Ground state of 11 particles with the Coulomb repulsion 1/r on a ring torus

11 identical classical particles lie on the torus (ρ − 3)² + z² = 1 (ρ is the distance from the z axis). Each of the 55 pairs adds v = 1/r, with r the straight-line distance. Enclose the lowest energy E₀ over all configurations.

Bounds are rounded outwards (lower ones down, upper ones up). Gaps come from the printed bounds, and shares of the gap are rounded so that they add up.

The tangent in r² at r = 5.93 gives v ≥ 0.25295 − 0.0023978r² (rounded outwards). All points lie in a ball of squared radius 16, so Σ_pairs r² ≤ 1936, and E₀ ≥ 9.27. A regular 11-gon at ρ = 4 has the distances 2.254, 4.325, 6.046, 7.277, 7.919. Unrounded, they give v = 0.4437, 0.2312, 0.1654, 0.1374, 0.1263, so E₀ ≤ 12.144.

The best of 600 numerical descents (point group Cs), with its particles grouped by place on the meridian, and with distances and energies from the unrounded positions:
particles | ρ | z | azimuths φ (°) | nearest r | Σv within
6 | 3.81 to 3.98 | 0.21 to 0.58 | 0 65 100 166 230 295 | 2.37 to 2.41 | 2.9171
5 | 3.83 to 3.86 | −0.56 to −0.51 | 32 134 198 263 328 | 2.37 to 2.41 | 1.8364
Pairs between rows add 7.3260. The total, verified and rounded up, gives E₀ ≤ 12.080.

Let K(x, x′) = Σ_m K_m(s, s′) cos m(φ − φ′), s being the place on the meridian. If each K_m is a positive semidefinite form in a few functions of s, then Σ_ij K, with i = j included, is a sum of squares. Subtracting it and sharing the one-body terms among the pairs gives E₀ ≥ 55 min [v − 2K(x, x′) + W(x) + W(x′)] with W = −K(x, x)/10. With functions adapted to the trial configuration above, a semidefinite program picks K at sampled positions, and the minimum is then bounded rigorously on small cells that cover all positions. Its dual, the relaxed optimum, is a pair distribution that no configuration need have. The table gives its (uncertified) particle count and mean z in zones cut midway between the rows above, omitting zones with under 0.01 and merging neighbours whose means nearly coincide. Gaps are relative to 11a|v′(a)| = 4.62, with a = 2.38 the median nearest distance.
functions for m = 0, 1, … | relaxed optimum | lower bound | gap | seconds
2 1 1 1 | 8.29 at 0.2, 2.71 at −0.61 | 11.127 | 21% | 6.3
4 2 1 1 1 | 11 at ≈0 | 11.596 | 10% | 6.8
4 3 3 3 2 1 1 | 5.95 at 0.28, 5.05 at −0.33 | 12.002 | 1.7% | 7.7
6 5 5 5 3 3 2 1 1 1 | 5.5 at 0.54, 5.5 at −0.53 | 12.067 | 0.28% | 10
8 7 7 7 7 5 5 3 3 2 2 1 1 | 5.5 at 0.54, 5.5 at −0.53 | 12.068 | 0.26% | 12

A harmonic costs nothing on a thin ring where its own sum vanishes. On the trial's largest row, the unrounded angles give Σ_ij cos m(φ − φ′) = 0.22, 0.29, 0.58, 1.32, 10, 15.32, 1.6, 0.58, 0.7, 0.97, 34.93, 0.02 for m = 1 to 12. Of the best kernel's gap of 0.012 (with shares from unrounded values), 35% is the trial's Σ_ij K, led by m = 4 (12%), m = 3 (8%) and m = 1 (5%). Passing from sampled positions to whole cells loses 11%, and the rest is pairs above the minimum.

In all, 12.068 ≤ E₀ ≤ 12.080, a gap of 0.26% against the tangent's 61%.